Raising a lower bound with batches of operators: two Cl–O σ bonds and three lone pairs of dichlorine monoxide

Dichlorine monoxide (Cl₂O, SMILES ClOCl, with its heavy atoms numbered from the left). It lies in the yz plane. Bond lengths in Å: Cl1–O, O–Cl3 1.69. We keep 10 electrons in 7 atom-centred combinations of RHF/cc-pVDZ orbitals, and freeze the other 32. They are 1 = s(Cl1), 2 = sp(Cl1→O), 3 = sp(O→Cl1), 4 = sp(O→Cl3), 5 = sp(Cl3→O), 6 = p(Cl1), 7 = px(Cl1).

Let a_p and b_p remove an up and a down electron from orbital p, and E_pq = a_p†a_q + b_p†b_q. Then H = Σ h_pq E_pq + ½ Σ (pq|rs) (E_pq E_rs − δ_qr E_ps) is defined by these rounded integrals, with h_pq = h_qp and (pq|rs) = (qp|rs) = (rs|pq). Any others are set to zero. That can drop small repulsion integrals. With that and the rounding, this H is only a model of the active space. Energies are in millihartree.
h11 = −4777, h22 = −4512, h33 = −4444, h44 = −4174, h55 = −2778, h66 = −4215, h77 = −4202, h12 = −352, h13 = −84, h14 = 24, h15 = −27, h16 = −22, h23 = −394, h24 = −9, h25 = −30, h26 = −19, h34 = −203, h35 = −83, h36 = −7, h45 = −364, h46 = −50, h56 = −21
(11|11) = 606, (11|22) = 527, (11|33) = 306, (11|44) = 259, (11|55) = 185, (11|66) = 536, (11|77) = 536, (22|22) = 605, (22|33) = 426, (22|44) = 343, (22|55) = 220, (22|66) = 498, (22|77) = 498, (33|33) = 940, (33|44) = 780, (33|55) = 342, (33|66) = 322, (33|77) = 320, (44|44) = 941, (44|55) = 427, (44|66) = 276, (44|77) = 272, (55|55) = 609, (55|66) = 197, (55|77) = 192, (66|66) = 540, (66|77) = 480, (77|77) = 540
(12|12) = 89, (13|13) = 4, (16|16) = 115, (17|17) = 115, (23|23) = 17, (24|24) = 3, (26|26) = 37, (27|27) = 37, (34|34) = 66, (35|35) = 3, (45|45) = 16, (46|46) = 2, (67|67) = 30
(11|12) = −29, (11|13) = 12, (11|15) = 5, (11|24) = −5, (11|25) = −4, (11|26) = −2, (11|34) = 6, (11|35) = 7, (11|45) = 3, (22|12) = 60, (22|13) = 7, (22|14) = −2, (22|15) = 2, (22|23) = 31, (22|24) = −5, (22|25) = −3, (22|34) = 10, (22|35) = 9, (22|45) = 3, (22|46) = 6, (22|56) = 3, (33|12) = 75, (33|13) = −33, (33|14) = 3, (33|15) = −3, (33|23) = 13, (33|24) = 8, (33|34) = 21, (33|35) = 14, (33|45) = −8, (33|46) = −3, (33|56) = 3, (44|12) = 56, (44|13) = −31, (44|14) = 5, (44|15) = −5, (44|16) = 3, (44|23) = −7, (44|24) = 14, (44|26) = 3, (44|34) = 21, (44|35) = 9, (44|36) = 2, (44|45) = 12, (44|46) = −15, (44|56) = 2, (55|12) = 26, (55|13) = −10, (55|14) = 2, (55|15) = −9, (55|16) = 14, (55|23) = 3, (55|24) = 9, (55|25) = −5, (55|26) = 10, (55|34) = 10, (55|35) = −4, (55|36) = 3, (55|45) = 31, (55|46) = −4, (55|56) = −2, (66|12) = 20, (66|13) = 4, (66|14) = −2, (66|15) = 3, (66|23) = 10, (66|24) = −5, (66|25) = −2, (66|34) = 6, (66|35) = 7, (66|45) = 4, (66|56) = 2, (77|12) = 18, (77|13) = 4, (77|14) = −2, (77|15) = 3, (77|23) = 10, (77|24) = −5, (77|25) = −2, (77|34) = 6, (77|35) = 7, (77|45) = 3, (77|56) = 2
(12|13) = −10, (12|15) = −2, (12|23) = 21, (12|34) = 2, (12|35) = 2, (12|46) = 5, (12|56) = 2, (14|16) = −2, (14|26) = 2, (14|34) = −4, (16|24) = 7, (16|25) = 2, (16|26) = 22, (16|34) = 8, (16|45) = 3, (16|46) = −2, (16|56) = 3, (17|27) = 22, (17|57) = 2, (23|34) = 6, (23|45) = 2, (23|46) = 3, (24|26) = 5, (24|34) = −2, (25|34) = 2, (26|34) = 8, (26|45) = 3, (34|35) = −2, (34|36) = 2, (34|45) = 6

E₀ is the lowest energy of this finite-basis H for 10 electrons with total spin 0. ⟨H⟩ is linear in the moments γ_pq = ⟨E_pq⟩ and Γ(pq|rs) = ⟨E_pq E_rs⟩ − δ_qr γ_ps, the spin-free one- and two-electron reduced density matrices (RDMs). As H is real, we can take the state to be real, with γ_pq = γ_qp and Γ(pq|rs) = Γ(rs|pq) = Γ(qp|sr). Minimizing ⟨H⟩ over all values of the moments that meet a chosen set of necessary conditions is a semidefinite program, and gives a lower bound (the variational 2-RDM method, or bootstrap).

Our operators are the excitations E_pq, the triplet excitations M_pq = √6 b_p†a_q, the singlet pairs S_pq = b_q a_p + b_p a_q, the triplet pairs T_pq = √6 a_q a_p, the hole pairs S† and T†, and c_p = √2 a_p and c†. The square roots only clear fractions. Averaging a state over all directions of its spin leaves γ and Γ unchanged, so we always do so, for trial states too. Then γ and Γ determine the averages of our operators' products.

The N-representability conditions that we impose are:
- Sum rules, two for the number of electrons and one for the total spin: Σ γ_pp = 10, Σ_r Γ(pq|rr) = 9γ_pq and Σ_r Γ(pr|rq) = −3γ_pq.
- Box bounds: 0 ≤ γ_pp ≤ 2, 0 ≤ Γ(pp|qq) ≤ 4, and any other γ is within ±1 and Γ within ±2.
- ⟨A†A⟩ ≥ 0 for each single operator A above.
- The square O†O has ⟨O†O⟩ ≥ 0 for every real combination O of the operators in a chosen basis, so that their moment matrix ⟨A†B⟩ is positive semidefinite. It has a block for each type of operator, and the constant 1 counts as type E. Complete blocks give the P (S, T), Q (S†, T†) and G (E, M) conditions.

This H is small enough to diagonalize, so we do that first. To make a trial state, we take the main kets of the exact lowest state, and optimize and round their amplitudes. This trial state, which we don't normalize, gives an upper bound. In its kets, pq creates the singlet pair a_p†b_q† + a_q†b_p†, and pp creates a_p†b_p†.
ψ = 100|11 23 44 66 77⟩ + 100|11 33 45 66 77⟩ + 99|11 23 45 66 77⟩ + 86|11 33 44 66 77⟩ + 69|11 33 55 66 77⟩ + 68|11 22 44 66 77⟩ + 56|11 23 55 66 77⟩ + 55|11 22 45 66 77⟩ + 26|11 22 55 66 77⟩ − 13|11 23 44 56 77⟩ − 11|11 22 44 56 77⟩ − 10|11 25 44 66 77⟩ − 10|11 33 44 56 77⟩ − 10|11 35 44 66 77⟩ + 8|11 23 46 55 77⟩ − 8|11 24 33 66 77⟩ − 8|11 25 33 66 77⟩ + 7|11 33 46 55 77⟩ + 7|15 23 44 66 77⟩ + 6|11 22 46 55 77⟩ − 6|12 33 44 66 77⟩ + 6|15 22 44 66 77⟩ + 6|15 33 44 66 77⟩ − 6|22 33 45 66 77⟩ + 5|11 34 55 66 77⟩ − 5|13 22 45 66 77⟩ − 5|14 23 55 66 77⟩ − 5|14 33 55 66 77⟩ − 5|22 33 44 66 77⟩ − 5|22 33 55 66 77⟩ + 4|11 24 55 66 77⟩ + 4|11 25 34 66 77⟩ − 4|13 22 55 66 77⟩ − 4|14 22 55 66 77⟩ + 3|11 22 34 66 77⟩ + 3|11 22 35 66 77⟩ − 3|12 33 45 66 77⟩ − 2|11 22 33 45 66⟩ − 2|11 22 33 45 77⟩
Its energy is U ≈ −25929.199, and its correlation energy, counted from the determinant of its most occupied natural orbitals, is 56. The orbitals hold 1.99, 0.81, 1.19, 1.20, 0.82, 1.99 and 2.00 electrons. By the gap we mean U minus the lower bound, and by a gain or loss a rise or fall of the lower bound. We also solve with complete blocks beforehand, and use that bound and E₀ to judge our progress and decide when to stop.

We start with these operators in the basis:
Complete blocks: S†, T†
The bound is then −26163.3.

For a large molecule, one solve for each operator is too slow, so here we add batches of up to 7. A candidate is an operator or small group that would give its block a negative eigenvalue at the minimizer, and its square is that of the lowest eigenvector. In each round we shortlist up to 80 candidates, by cheap estimates that use ψ. Choices are made before rounding, and ties or very near ties are broken arbitrarily. Gains, losses and computed bounds follow from the rounded gaps, so a very small gain or loss shows as zero. Moments, matrix entries, weights and other diagnostics are each rounded from unrounded values, so they can disagree in the last digits, or show as zero when small. Numbers are computed in floating point unless they are called proved. Proved bounds are rounded outwards, and the windows between them come from the printed numbers, as do percentages. By the minimizer we mean the optimal moments, taken near their analytic centre if they aren't unique.

If a square averages to −v at the minimizer, forcing it up to zero should raise the bound by about kv²/2, where k is its stiffness. A new operator often gains more than that, since it allows other squares too. One extra solve gives the stiffness of every square: 1/k = gᵀ(∇²Φ)⁻¹g, where g is the gradient of that average with respect to the independent moments, and Φ = −μ Σ log det is the interior-point solver's barrier, summed over the blocks and scalar inequalities, at the central path's point with μ = gap/200.

Candidates can overlap, if they push the minimizer the same way. With C_ij = g_iᵀ(∇²Φ)⁻¹g_j, the overlap of two is C_ij/√(C_ii C_jj), and a batch's joint estimate is the maximum of w·v − wᵀCw/2 over weights w ≥ 0. We fill batches in several ways: by violation per operator, by estimate per operator, by whatever adds most to the joint estimate per operator, and by estimate within each of the two most promising blocks, if that gives a full batch that is new. To offset the factors √6, we divide the violations in blocks M, T and T† by 3 before comparing them. We then solve again for each batch and keep the best. The gains of single candidates and pairs are shown only for comparison, and the pairs are mostly those with the lowest and highest overlaps.

The dual solution is a certificate: it writes ⟨H⟩ as the bound plus nonnegative terms, such as weighted squares. A term's slack is its value in ψ, so the slacks add up to the gap and show where the bound, or ψ, falls short. In a tight certificate, an operator's square can therefore have a large weight only if the operator nearly annihilates ψ. A certificate's split into squares isn't unique, so squares that we quote in different places can come from different splits.

Round 1. The gap is 234.1.
The candidates in any of the batches:
add | lowest eigenvector of the enlarged matrix | eigenvalue −v | eigenvector's square in ψ | k | kv²/2 | gain
E22, E44, E45 | 0.7 E44 − 0.5 E45 − 0.5 E22 | −0.85 | 0.091 | 420 | 152 | 81.0
E33, E54, E55 | 0.8 E55 − 0.5 E54 − 0.3 E33 | −0.74 | 0.10 | 630 | 172 | 69.7
M24, M25 | 0.7 M25 − 0.7 M24 | −2.1 | 0.10 | 54 | 119 | 82.3
M52, M53 | 0.7 M52 − 0.7 M53 | −2.0 | 0.08 | 50 | 100 | 69.4
S22, S23 | 0.8 S22 − 0.6 S23 | −1.1 | 0.04 | 110 | 67 | 54.0
S45, S55 | 0.8 S55 − 0.7 S45 | −1.4 | 0.05 | 160 | 157 | 72.1
Some pairs of them:
one | other | overlap | gain from both
E22, E44, E45 | M24, M25 | 0.70 | 86.2
E22, E44, E45 | M52, M53 | −0.02 | 104.7
E22, E44, E45 | S22, S23 | 0.36 | 83.1
E33, E54, E55 | S45, S55 | 0.87 | 73.1
The batches:
filled by | candidates | sum of estimates | joint estimate | gain
most violated | S45, S55; S22, S23; M24, M25 | 343 | 190 | 113.0
highest estimates | S45, S55; M24, M25; E33, E54, E55 | 448 | 221 | 93.5
best joint estimate | S45, S55; E22, E44, E45; M52, M53 | 409 | 313 | 108.6
We keep M24, M25, S22, S23, S45 and S55. The operator M24 − 1.2 M25 takes an electron from the antibonding combination of sp(O→Cl3) and sp(Cl3→O), φ4 − 1.2φ5 (where φ_p is orbital p), which holds only 0.06 electrons. So its square averages to only 0.23 in ψ, against 2.0 for M24 alone. The new certificate has M24 in the square of M24 − 0.87 M25, with weight 18.

Round 2. The gap is 121.1.
Terms with most slack, taking at most one from each block: the square of T34† + 0.34 T35† + 0.23 T25† + 0.21 T24† + … with weight 120 has 38; the square of S55† − 0.72 S22† + 0.62 S45† − 0.38 S23† + … with weight 55 has 23.
The off-diagonal moments that lower the minimizer's energy most, relative to ψ, are γ34 = 0.22 (0.08 in ψ; coefficient −406 in ⟨H⟩, counting every term with this moment), γ12 = 0.06 (0.01 in ψ; coefficient −704 in ⟨H⟩), γ46 = 0.23 (0.10 in ψ; coefficient −100 in ⟨H⟩) and Γ(26|55) = −0.34 (−0.01 in ψ; coefficient 20 in ⟨H⟩).
The candidates in any of the batches:
add | eigenvector | −v | in ψ | k | kv²/2 | gain
E22, E44, E45 | 0.7 E44 − 0.6 E22 − 0.4 E45 | −0.28 | 0.13 | 430 | 17 | 17.1
E32, E33, E42, E55 | 0.7 E33 − 0.5 E55 − 0.4 E32 − 0.3 E42 | −0.22 | 0.14 | 200 | 4.8 | 5.3
M22, M23 | 0.6 M24 − 0.6 M23 − 0.4 M25 + 0.4 M22 | −0.91 | 0.15 | 10 | 4.1 | 2.6
M63 | 0.6 M63 − 0.6 M24 + 0.5 M25 | −0.63 | 0.12 | 8.3 | 1.6 | 1.5
S24 | 0.6 S22 − 0.5 S55 − 0.4 S24 + 0.3 S45 + … | −0.22 | 0.12 | 34 | 0.8 | 1.3
S24, S34 | 0.5 S24 − 0.5 S22 − 0.4 S34 + 0.4 S55 + … | −0.40 | 0.028 | 23 | 1.8 | 1.4
S24, S34, S44 | 0.5 S34 + 0.5 S45 − 0.5 S44 − 0.4 S24 + … | −0.65 | 0.037 | 32 | 6.8 | 17.9
S25, S26, S56 | 0.7 S22 + 0.4 S25 + 0.4 S26 − 0.3 S23 + … | −0.41 | 0.20 | 38 | 3.2 | 6.3
S26 | 0.8 S22 + 0.4 S26 − 0.3 S23 − 0.04 S45 + … | −0.17 | 0.18 | 53 | 0.8 | 2.2
S33 | 0.7 S55 − 0.5 S45 + 0.4 S33 − 0.3 S23 + … | −0.071 | 0.023 | 200 | 0.5 | 0.9
S44 | 0.6 S45 − 0.5 S44 − 0.4 S55 − 0.3 S22 + … | −0.22 | 0.030 | 170 | 4.1 | 5.9
S46 | 0.6 S22 − 0.6 S55 − 0.4 S46 + 0.4 S45 + … | −0.23 | 0.14 | 100 | 2.6 | 5.4
Some pairs of them:
one | other | overlap | gain from both
E22, E44, E45 | M63 | 0.02 | 18.0
E32, E33, E42, E55 | S44 | −0.28 | 11.3
M22, M23 | S24, S34 | 0.87 | 4.3
M22, M23 | S24, S34, S44 | 0.87 | 18.5
The batches:
filled by | candidates | sum of estimates | joint estimate | gain
most violated | S46; S24; S44; M63; S26; M22, M23 | 14.0 | 10 | 11.5
highest estimates | E22, E44, E45; S44; S46; M22, M23 | 27.8 | 19 | 24.2
best joint estimate | E22, E44, E45; S33; S24, S34, S44 | 24.3 | 23 | 46.4
block E only | E22, E44, E45; E32, E33, E42, E55 | 21.8 | 20 | 66.5
block S only | S44; S46; S25, S26, S56; S24, S34 | 11.7 | 8.9 | 20.3
We keep E22, E32, E33, E42, E44, E45 and E55. The operator E44 − 1.2 E45 takes an electron from the antibonding combination of sp(O→Cl3) and sp(Cl3→O), φ4 − 1.2φ5, which holds only 0.06 electrons. So its square averages to only 0.15 in ψ, against 1.8 for E44 alone. The new certificate has E44 in the square of E22 − 0.99 E44 + 0.93 E32 + 0.39 E45 + 0.03 E42 + …, with weight 93, and its cross terms with E44 supply −5.4 of the coefficient −18 of γ24 in ⟨H⟩.

Round 3. The gap is 54.6.
Slack in each block or other part of the certificate, leaving out any that rounds to zero: E 17, S 2, S† 24, T† 12.
Terms with most slack: the square of E22 − 0.99 E44 + 0.93 E32 − 0.67 E33 + … with weight 93 has 17; the square of S55† + 0.62 S24† − 0.56 S35† + 0.51 S45† + … with weight 48 has 8.
Off the diagonal, the energy is lowered most by γ34 = 0.15 (0.08 in ψ; coefficient −406 in ⟨H⟩), γ12 = 0.036 (0.006 in ψ; coefficient −704 in ⟨H⟩) and γ46 = 0.19 (0.10 in ψ; coefficient −100 in ⟨H⟩).
The candidates in any of the batches:
add | eigenvector | −v | in ψ | k | kv²/2 | gain
1 | 0.5 E44 + 0.4 E33 − 0.3 E32 − 0.6 + … | −0.0076 | 0.038 | 36000 | 1.0 | 1.8
E13 | 0.7 E13 − 0.4 E44 + 0.3 E45 − 0.3 E33 + … | −0.059 | 0.042 | 3900 | 6.8 | 8.6
E23 | 0.7 E22 − 0.4 E44 − 0.3 E33 − 0.3 E23 + … | −0.057 | 0.038 | 2200 | 3.6 | 11.9
E43 | 0.6 E42 − 0.5 E43 + 0.4 E44 − 0.3 E22 + … | −0.24 | 0.033 | 92 | 2.6 | 5.7
E53 | 0.6 E42 + 0.5 E53 + 0.4 E44 − 0.4 E22 + … | −0.14 | 0.062 | 84 | 0.8 | 1.6
E54 | 0.6 E55 − 0.4 E33 + 0.4 E45 − 0.3 E54 + … | −0.039 | 0.028 | 4700 | 3.6 | 5.0
E63 | 0.7 E63 + 0.4 E44 − 0.3 E22 − 0.3 E45 + … | −0.086 | 0.057 | 730 | 2.7 | 3.7
E64 | 0.6 E64 − 0.5 E22 + 0.5 E44 − 0.2 E45 + … | −0.076 | 0.063 | 1400 | 4.0 | 5.4
E65 | 0.7 E65 + 0.5 E22 − 0.4 E44 + 0.2 E45 + … | −0.12 | 0.078 | 350 | 2.5 | 4.2
S24, S34 | 0.6 S24 − 0.5 S34 − 0.5 S22 + 0.3 S55 + … | −0.39 | 0.019 | 27 | 2.1 | 1.8
S33 | 0.7 S55 + 0.5 S33 − 0.4 S45 − 0.3 S23 + … | −0.20 | 0.023 | 93 | 1.9 | 2.5
S36 | 0.8 S55 − 0.4 S45 − 0.4 S22 − 0.2 S36 + … | −0.042 | 0.070 | 330 | 0.3 | 0.7
S44 | 0.7 S22 − 0.4 S23 + 0.4 S44 − 0.4 S45 + … | −0.12 | 0.025 | 88 | 0.6 | 1.2
S46 | 0.7 S55 − 0.4 S45 − 0.4 S22 + 0.3 S46 + … | −0.13 | 0.088 | 290 | 2.5 | 3.4
S56 | 0.7 S55 − 0.4 S45 + 0.4 S22 + 0.2 S56 + … | −0.046 | 0.036 | 260 | 0.3 | 1.2
Some pairs of them:
one | other | overlap | gain from both
E13 | E65 | 0.06 | 13.8
E43 | E53 | 0.96 | 6.7
E53 | S24, S34 | 0.94 | 3.6
E65 | S56 | −0.38 | 4.9
The batches:
filled by | candidates | sum of estimates | joint estimate | gain
most violated | E43; S33; S24, S34; E53; S46; S44 | 10.5 | 6.8 | 13.1
highest estimates | E13; E64; E54; E23; E63; E43; E65 | 25.8 | 14 | 28.7
best joint estimate | E13; E64; E54; S33; S46; S44; 1 | 20.4 | 17 | 29.8
block S only | S46; S33; S24, S34; S44; S36; S56 | 7.7 | 6.4 | 12.1
We keep the constant, E13, E54, E64, S33, S44 and S46. The operator E54 − 1.2 E55 takes an electron from the antibonding combination of sp(O→Cl3) and sp(Cl3→O), φ4 − 1.2φ5, which holds only 0.06 electrons. So its square averages to only 0.16 in ψ, against 1.8 for E54 alone. The new certificate has E54 in the square of E44 − 0.91 E55 − 0.83 E45 + 0.54 E54 − 0.67 + …, with weight 109, and its cross terms with E54 supply −186 of the coefficient −728 of γ45 in ⟨H⟩.

Round 4. The gap is 24.83.
Slack by part: E 7.6, S 1.2, S† 12.2, T† 3.8.
Terms with most slack: the square of E44 − 0.71 E32 − 0.67 E13 − 1.04 + … with weight 150 has 6; the square of S11† − 0.86 S24† + 0.82 S35† − 0.47 S34† + … with weight 39 has 4.1; the square of T24† − 0.76 T14† − 0.75 T35† + 0.68 T15† + … with weight 22 has 1.8.
Off the diagonal, the energy is lowered most by γ34 = 0.104 (0.080 in ψ; coefficient −406 in ⟨H⟩), Γ(12|33) = −0.049 (−0.015 in ψ; coefficient 150 in ⟨H⟩), Γ(12|12) = −0.064 (−0.036 in ψ; coefficient 89 in ⟨H⟩) and γ13 = 0.027 (0.014 in ψ; coefficient −168 in ⟨H⟩).
The candidates in any of the batches:
add | eigenvector | −v | in ψ | k | kv²/2 | gain
E12 | 0.7 E12 − 0.3 E55 − 0.3 E13 − 0.3 E44 + … | −0.028 | 0.016 | 1400 | 0.55 | 1.43
E21 | 0.6 E13 + 0.5 E55 − 0.4 E33 − 0.1 E21 + … | −0.014 | 0.011 | 9900 | 1.0 | 2.29
E23 | 0.7 E22 − 0.4 E23 + 0.3 E32 − 0.3 E33 + … | −0.042 | 0.018 | 3700 | 3.3 | 8.62
E31 | 0.5 E13 + 0.4 E55 − 0.4 E33 + 0.1 E31 + … | −0.011 | 0.010 | 13000 | 0.79 | 2.00
E43 | 0.5 E43 − 0.5 E42 − 0.4 E44 − 0.3 E55 + … | −0.12 | 0.026 | 58 | 0.42 | 0.84
E52 | 0.5 E42 + 0.5 E52 + 0.4 E55 − 0.3 E33 + … | −0.061 | 0.018 | 590 | 1.1 | 1.28
E62 | 0.7 E62 + 0.5 E55 − 0.3 E33 + 0.2 E13 + … | −0.037 | 0.018 | 320 | 0.22 | 0.88
E63 | 0.7 E63 + 0.4 E44 − 0.4 E55 − 0.3 E45 + … | −0.036 | 0.011 | 1400 | 0.91 | 0.96
E65 | 0.6 E55 − 0.4 E32 − 0.4 E22 − 0.2 E65 + … | −0.00067 | 0.011 | 24000 | 0.01 | 0.04
S11 | 0.9 S22 − 0.5 S23 + 0.2 S44 + 0.05 S11 + … | −0.0079 | 0.019 | 1900 | 0.06 | 0.33
S13 | 0.7 S22 − 0.5 S23 − 0.4 S45 − 0.1 S13 + … | −0.017 | 0.022 | 1400 | 0.20 | 0.45
S24 | 0.7 S22 − 0.5 S23 − 0.3 S24 + 0.2 S33 + … | −0.052 | 0.065 | 73 | 0.10 | 0.58
S24, S34 | 0.5 S34 − 0.5 S24 + 0.4 S22 − 0.4 S44 + … | −0.24 | 0.020 | 24 | 0.69 | 2.17
S25 | 0.6 S44 − 0.5 S25 − 0.4 S45 − 0.3 S55 + … | −0.087 | 0.052 | 280 | 1.1 | 0.99
S26 | 0.7 S45 − 0.6 S55 − 0.4 S44 + 0.04 S26 + … | −0.0014 | 0.0089 | 6000 | 0.01 | 0.03
S34, S35 | 0.6 S34 − 0.5 S44 − 0.5 S35 + 0.3 S45 + … | −0.18 | 0.028 | 100 | 1.6 | 2.22
Some pairs of them:
one | other | overlap | gain from both
E21 | E31 | 0.95 | 2.40
E23 | E65 | −0.29 | 8.64
E31 | S11 | 0.07 | 2.21
E43 | S24, S34 | 0.97 | 2.42
The batches:
filled by | candidates | sum of estimates | joint estimate | gain
most violated | E43; S24, S34; S25; E52; E23; E62 | 6.83 | 5.9 | 11.31
highest estimates | E23; E52; S25; E21; E63; S34, S35 | 9.01 | 7.5 | 14.63
best joint estimate | E23; E52; E63; E65; E21; S34, S35 | 7.92 | 8.3 | 14.55
block E only | E23; E52; E21; E63; E31; E12; E43 | 8.07 | 7.2 | 15.07
block S only | S25; S34, S35; S13; S24; S11; S26 | 3.07 | 1.8 | 3.82
We keep E12, E21, E23, E31, E43, E52 and E63. The operator E23 − 1.2 E22 takes an electron from the antibonding combination of sp(O→Cl1) and sp(Cl1→O), φ3 − 1.2φ2, which holds only 0.04 electrons. So its square averages to only 0.16 in ψ, against 1.8 for E23 alone. The new certificate has E23 in the square of E33 + 0.66 E44 − 0.53 E22 + 0.51 E23 − 1.75 + …, with weight 176, and its cross terms with E23 supply −409 of the coefficient −788 of γ23 in ⟨H⟩.

Round 5. The gap is 9.76.
Slack by part: E 2.0, S 0.6, S† 6.0, T† 1.2.
Terms with most slack: the square of S34† − 0.71 S25† − 0.42 S35† + 0.31 S24† + … with weight 28 has 2.2; the square of E44 + E33 − 0.47 E45 − 1.79 + … with weight 174 has 1.0; the square of S23 + 0.81 S45 − 0.77 S22 − 0.62 S33 + … with weight 11 has 0.5.
The candidates in any of the batches:
add | eigenvector | −v | in ψ | k | kv²/2 | gain
E14 | 0.7 E14 + 0.5 E52 + 0.4 E42 − 0.2 E33 + … | −0.0039 | 0.011 | 5000 | 0.04 | 0.11
E26 | 0.6 E55 + 0.5 E45 − 0.4 E44 + 0.08 E26 + … | −0.0069 | 0.0085 | 5800 | 0.14 | 0.42
E34, E35 | 0.5 E34 − 0.5 E35 − 0.4 E33 + 0.3 E32 + … | −0.019 | 0.019 | 450 | 0.08 | 0.35
E36 | 0.6 E55 + 0.5 E45 − 0.4 E44 − 0.08 E36 + … | −0.0047 | 0.0062 | 7500 | 0.08 | 0.28
E53 | 0.5 E52 + 0.5 E42 − 0.4 E43 − 0.3 E53 + … | −0.015 | 0.0087 | 3200 | 0.36 | 0.53
E62 | 0.7 E62 − 0.4 E44 + 0.3 E45 + 0.3 E55 + … | −0.0092 | 0.0083 | 3400 | 0.14 | 0.30
S12 | 0.6 S23 − 0.6 S22 − 0.4 S33 + 0.09 S12 + … | −0.0069 | 0.011 | 2300 | 0.05 | 0.20
S24 | 0.5 S45 + 0.5 S23 − 0.5 S44 + 0.1 S24 + … | −0.011 | 0.014 | 2400 | 0.15 | 0.23
S34 | 0.6 S23 − 0.5 S33 − 0.4 S44 + 0.2 S34 + … | −0.015 | 0.021 | 1300 | 0.15 | 0.18
S34, S35 | 0.5 S34 + 0.5 S23 − 0.5 S35 − 0.4 S22 + … | −0.062 | 0.023 | 120 | 0.23 | 0.36
Some pairs of them:
one | other | overlap | gain from both
E26 | E36 | 0.92 | 0.46
E26 | E53 | −0.15 | 1.02
E26 | S34, S35 | 0.02 | 0.72
E34, E35 | S34, S35 | 0.84 | 0.66
The batches:
filled by | candidates | sum of estimates | joint estimate | gain
most violated | S34, S35; E53; S24; E34, E35; E62 | 0.96 | 0.75 | 1.55
highest estimates | E53; S34; E62; E26; S24; E36; S12 | 1.07 | 0.83 | 1.43
best joint estimate | E53; E26; S24; E62; S12; S34, S35 | 1.07 | 0.89 | 1.49
block E only | E53; E62; E26; E36; E34, E35; E14 | 0.84 | 0.78 | 2.09
We keep E14, E26, E34, E35, E36, E53 and E62. The operator E26 + 1.2 E36 puts an electron into the bonding combination of sp(Cl1→O) and sp(O→Cl1), φ2 + 1.2φ3, which already holds 1.96 electrons. So its square averages to only 0.10 in ψ, against 1.2 for E26 alone.

Round 6. The gap is 7.67.
Off the diagonal, the energy is lowered most by γ12 = 0.014 (0.006 in ψ; coefficient −704 in ⟨H⟩), Γ(34|43) = −0.76 (−0.71 in ψ; coefficient 66 in ⟨H⟩), Γ(34|34) = −0.013 (0.003 in ψ; coefficient 66 in ⟨H⟩) and Γ(27|27) = −0.034 (−0.007 in ψ; coefficient 37 in ⟨H⟩).
The candidates in any of the batches:
add | eigenvector | −v | in ψ | k | kv²/2 | gain
E15 | 0.7 E15 + 0.4 E43 + 0.3 E52 + 0.2 E35 + … | −0.0077 | 0.0052 | 3200 | 0.09 | 0.23
E16 | 0.5 E16 − 0.4 E44 + 0.4 E45 + 0.3 E55 + … | −0.0020 | 0.0024 | 26000 | 0.05 | 0.07
E24 | 0.7 E34 − 0.4 E35 − 0.3 E52 + 0.3 E24 + … | −0.0071 | 0.0084 | 11000 | 0.28 | 0.37
E25 | 0.6 E25 + 0.5 E34 − 0.5 E43 − 0.3 E52 + … | −0.010 | 0.0095 | 2600 | 0.13 | 0.21
E46 | 0.5 E44 − 0.4 E45 + 0.4 E63 − 0.06 E46 + … | −0.0018 | 0.0034 | 31000 | 0.05 | 0.24
E56 | 0.5 E44 + 0.4 E63 − 0.4 E64 + 0.05 E56 + … | −0.0014 | 0.0041 | 22000 | 0.02 | 0.13
E65 | 0.7 E65 − 0.3 E33 + 0.3 E13 − 0.3 E43 + … | −0.0040 | 0.0034 | 6500 | 0.05 | 0.12
M22, M32, M45, M55 | 0.6 M32 + 0.6 M45 + 0.3 M55 + 0.3 M22 + … | −0.042 | 0.018 | 730 | 0.64 | 0.68
S11 | 0.7 S23 − 0.6 S22 − 0.3 S33 − 0.03 S11 + … | −0.0045 | 0.0080 | 5800 | 0.06 | 0.15
S11, S13 | 0.7 S23 − 0.6 S22 − 0.3 S33 − 0.1 S55 + … | −0.011 | 0.0042 | 4800 | 0.29 | 0.40
S12 | 0.7 S23 − 0.6 S22 − 0.3 S33 + 0.09 S12 + … | −0.0063 | 0.0066 | 5200 | 0.10 | 0.21
S13 | 0.7 S23 − 0.6 S22 − 0.3 S33 + 0.08 S13 + … | −0.0070 | 0.0073 | 5400 | 0.13 | 0.24
Some pairs of them:
one | other | overlap | gain from both
E25 | M22, M32, M45, M55 | −0.23 | 1.08
E46 | E56 | 0.93 | 0.34
E56 | S13 | 0.00 | 0.39
S12 | S13 | 0.91 | 0.27
The batches:
filled by | candidates | sum of estimates | joint estimate | gain
most violated | E25; E15; E24; S13; S12; S11; E65 | 0.84 | 0.50 | 1.24
highest estimates | E24; M22, M32, M45, M55; S11, S13 | 1.21 | 1.2 | 1.48
best joint estimate | E24; M22, M32, M45, M55; E25; S13 | 1.18 | 1.3 | 1.75
block E only | E24; E25; E15; E16; E65; E46; E56 | 0.67 | 0.41 | 1.32
We keep E24, E25, M22, M32, M45, M55 and S13. To see why E34 and E24 go together, note that E34|11 23 45 66 77⟩ = −E24|11 33 45 66 77⟩ and E34|11 25 34 66 77⟩ = 2 E24|11 33 45 66 77⟩. In ψ, |11 23 45 66 77⟩, |11 25 34 66 77⟩ and |11 33 45 66 77⟩ have amplitudes 99, 4 and 100, so they cancel in E34 + 0.91 E24. Its square averages to 0.058 in ψ, against 0.49 for E34 alone.

Round 7. The gap is 5.92.
Terms with most slack: the square of S77† + 0.86 S66† + 0.78 S11† + 0.35 S45† + … with weight 54 has 0.9; the square of E44 + 0.98 E33 − 0.51 E45 − 1.69 + … with weight 145 has 0.8; the square of T45† − 0.97 T23† − 0.37 T24† + 0.33 T35† + … with weight 87 has 0.5.
The candidates in any of the batches:
add | eigenvector | −v | in ψ | k | kv²/2 | gain
E15 | 0.7 E15 + 0.4 E43 − 0.3 E14 + 0.3 E64 + … | −0.0024 | 0.0035 | 6700 | 0.02 | 0.05
E65 | 0.7 E65 − 0.3 E43 − 0.3 E64 − 0.2 E34 + … | −0.0057 | 0.0059 | 1800 | 0.03 | 0.08
M12 | 0.7 M32 + 0.5 M12 + 0.4 M22 + 0.4 M45 + … | −0.0043 | 0.0040 | 10000 | 0.09 | 0.10
M13 | 0.6 M32 + 0.5 M13 + 0.4 M45 + 0.3 M22 + … | −0.0045 | 0.0087 | 8400 | 0.09 | 0.11
M23 | 0.6 M22 + 0.5 M32 + 0.4 M45 − 0.3 M23 + … | −0.010 | 0.0091 | 3200 | 0.16 | 0.24
M23, M31, M33 | 0.6 M32 − 0.4 M23 − 0.4 M33 + 0.3 M45 + … | −0.022 | 0.0044 | 3500 | 0.85 | 0.76
M42 | 0.8 M32 + 0.4 M45 + 0.4 M22 + 0.08 M42 + … | −0.0045 | 0.010 | 9800 | 0.10 | 0.12
M62 | 0.6 M45 + 0.5 M32 − 0.4 M62 + 0.3 M55 + … | −0.0080 | 0.0093 | 2100 | 0.07 | 0.13
S11 | 0.7 S23 − 0.6 S22 − 0.4 S33 − 0.03 S11 + … | −0.0043 | 0.0030 | 12000 | 0.11 | 0.16
S11, S66, S77 | 0.7 S23 − 0.6 S22 − 0.4 S33 + 0.07 S13 + … | −0.0091 | 0.0058 | 8900 | 0.37 | 0.35
S24 | 0.5 S23 + 0.5 S45 − 0.4 S22 + 0.07 S24 + … | −0.0022 | 0.0057 | 18000 | 0.04 | 0.07
S25 | 0.7 S45 − 0.4 S44 − 0.4 S55 + 0.08 S25 + … | −0.0013 | 0.0048 | 28000 | 0.02 | 0.05
S34 | 0.6 S45 − 0.4 S44 + 0.4 S23 + 0.07 S34 + … | −0.0020 | 0.0051 | 17000 | 0.03 | 0.06
S35 | 0.6 S45 + 0.5 S23 − 0.4 S44 + 0.08 S35 + … | −0.0028 | 0.0054 | 19000 | 0.07 | 0.10
S77 | 0.7 S23 − 0.6 S22 − 0.4 S33 − 0.03 S77 + … | −0.0027 | 0.0076 | 10000 | 0.04 | 0.09
Some pairs of them:
one | other | overlap | gain from both
E65 | M23, M31, M33 | 0.02 | 0.84
M12 | M13 | −0.19 | 0.22
S24 | S35 | 0.88 | 0.14
S25 | S34 | 0.84 | 0.06
The batches:
filled by | candidates | sum of estimates | joint estimate | gain
most violated | E65; S11; M23; S35; S77; M62; E15 | 0.50 | 0.51 | 0.84
highest estimates | M23, M31, M33; S11, S66, S77; M42 | 1.32 | 1.2 | 0.94
best joint estimate | M23, M31, M33; S35; S11, S66, S77 | 1.29 | 1.3 | 1.06
block M only | M23, M31, M33; M42; M12; M13; M62 | 1.20 | 0.91 | 1.05
block S only | S11, S66, S77; S35; S24; S34; S25 | 0.53 | 0.43 | 0.52
We keep M23, M31, M33, S11, S35, S66 and S77.

Round 8. The gap is 4.86.
Slack by part: E 2.29, M 0.18, S 0.30, S† 1.37, T† 0.72.
The candidates in any of the batches:
add | eigenvector | −v | in ψ | k | kv²/2 | gain
E15 | 0.7 E15 + 0.3 E43 − 0.3 E13 + 0.2 E14 + … | −0.0015 | 0.0034 | 14000 | 0.02 | 0.04
E16 | 0.5 E44 − 0.4 E16 − 0.3 E43 + 0.3 E63 + … | −0.00091 | 0.0035 | 21000 | 0.01 | 0.03
E41 | 0.5 E43 − 0.3 E55 − 0.3 E44 − 0.04 E41 + … | −0.00087 | 0.0051 | 29000 | 0.01 | 0.04
E46 | 0.6 E44 − 0.4 E45 − 0.3 E43 − 0.06 E46 + … | −0.0017 | 0.0036 | 22000 | 0.03 | 0.19
E56 | 0.5 E44 − 0.4 E43 + 0.3 E63 + 0.05 E56 + … | −0.0014 | 0.0046 | 16000 | 0.02 | 0.09
E61 | 0.5 E43 − 0.4 E44 − 0.3 E42 + 0.2 E61 + … | −0.0010 | 0.0053 | 21000 | 0.01 | 0.04
E65 | 0.7 E65 − 0.4 E34 − 0.3 E64 + 0.2 E35 + … | −0.0054 | 0.0055 | 2500 | 0.04 | 0.07
M14 | 0.6 M32 + 0.4 M22 − 0.4 M23 + 0.4 M14 + … | −0.0012 | 0.0038 | 15000 | 0.01 | 0.02
M35 | 0.6 M32 − 0.5 M33 + 0.4 M45 + 0.2 M35 + … | −0.0026 | 0.0050 | 3500 | 0.01 | 0.03
M42 | 0.7 M22 + 0.6 M32 − 0.3 M23 + 0.07 M42 + … | −0.0020 | 0.0029 | 15000 | 0.03 | 0.06
M44, M54 | 0.5 M44 + 0.4 M54 + 0.4 M23 − 0.4 M22 + … | −0.016 | 0.0081 | 1500 | 0.19 | 0.23
M62 | 0.6 M45 + 0.5 M22 − 0.4 M62 + 0.3 M32 + … | −0.0047 | 0.0073 | 1600 | 0.02 | 0.03
M65 | 0.7 M65 − 0.6 M45 − 0.4 M55 + 0.2 M25 + … | −0.0067 | 0.0062 | 1900 | 0.04 | 0.06
S24, S25, S34 | 0.5 S22 − 0.4 S23 + 0.4 S34 + 0.3 S45 + … | −0.0087 | 0.0058 | 660 | 0.02 | 0.06
Some pairs of them:
one | other | overlap | gain from both
E41 | E61 | 0.93 | 0.05
E46 | E56 | 0.96 | 0.28
E46 | M44, M54 | −0.15 | 0.50
M14 | M42 | 0.15 | 0.08
The batches:
filled by | candidates | sum of estimates | joint estimate | gain
most violated | E65; S24, S25, S34; M44, M54; M65 | 0.29 | 0.28 | 0.39
highest estimates | M44, M54; M65; E65; E46; M42; E15 | 0.35 | 0.33 | 0.70
best joint estimate | M44, M54; E46; E65; M65; E15; M42 | 0.35 | 0.33 | 0.70
block M only | M44, M54; M65; M42; M62; M35; M14 | 0.30 | 0.25 | 0.37
block E only | E65; E46; E15; E56; E41; E61; E16 | 0.14 | 0.07 | 0.47
We keep E15, E46, E65, M42, M44, M54 and M65.

With 55 operators added, the bound is −25933.36 and the gap is 4.16. We stop here to keep the program small.

To judge what completing one block would gain, we can add up kv²/2 over the negative eigenvectors that it would have at the last minimizer:
block | lowest eigenvalue | Σ kv²/2 | gain
E | −0.0019 | 0.10 | 0.34
M | −0.011 | 0.12 | 0.37
S | −0.0027 | 0.01 | 0.07
T | 0.0043 | 0 | 0.00
Completing every block, which gives all of P, Q and G, would leave a gap of 3.25. Adding the T1 and T2 conditions as well, ⟨O†O + OO†⟩ ≥ 0 for every cubic O, would leave 1.514.

Call an orbital full if it holds over 1.5 electrons in ψ, empty if under 0.5, and otherwise half-full. This is what the bound loses when a whole class of operators is taken out of the basis, leaving aside the constant and any linear operators:
block | takes electrons from | puts them into | operators | loss
E | half-full | full | 8 | 1.91
E | full | half-full | 5 | 3.94
E | half-full | half-full | 16 | 94.4
M | half-full | half-full | 11 | 1.74
M | full | half-full | 1 | 0.12
M | half-full | full | 1 | 0.04
S | full, full | – | 3 | 0.19
S | full, half-full | – | 2 | 0.21
S | half-full, half-full | – | 7 | 1.17
S† | – | full, full | 6 | 948
S† | – | full, half-full | 12 | 554
S† | – | half-full, half-full | 10 | 36.2
T† | – | full, half-full | 12 | 42.9
T† | – | full, full | 3 | 41.6
T† | – | half-full, half-full | 6 | 3.00

The sum-of-squares certificate for the conditions that we chose, rounded to rational numbers and verified in exact arithmetic, proves E₀ ≥ −25933.37. These are some of its main squares:
weight | operator | slack
230 | E44 + 0.77 E33 − 0.5 E45 − 1.46 + … | 0.62
159 | S12† + 0.39 S23† + 0.36 S13† + 0.23 S22† + … | 0.05
133 | E55 − 0.61 E22 + 0.56 E45 − 0.73 + … | 0.38
65 | E33 − 0.58 E32 − 0.51 E34 − 0.79 + … | 0.52
22 | S45 − 0.73 S55 − 0.58 S44 + 0.42 S23 + … | 0.12
19 | M45 − 0.64 M44 − 0.57 M54 + 0.52 M55 + … | 0.16
Note that S23†|11 23 45 66 77⟩ = −S22†|11 33 45 66 77⟩ and S23†|11 25 34 66 77⟩ = 0.5 S22†|11 33 45 66 77⟩. In ψ, |11 23 45 66 77⟩, |11 25 34 66 77⟩ and |11 33 45 66 77⟩ have amplitudes 99, 4 and 100, so they cancel in S23† + 0.97 S22†. Its square averages to 0.020 in ψ, against 1.2 for S23† alone.

With the trial state, we have proved −25933.37 ≤ E₀ ≤ −25929.19, a window of 4.18, or 7.5% of ψ's correlation energy. Our earlier diagonalization gave E₀ ≈ −25930.67, so the lower bound is off by 2.70 and the upper by 1.48.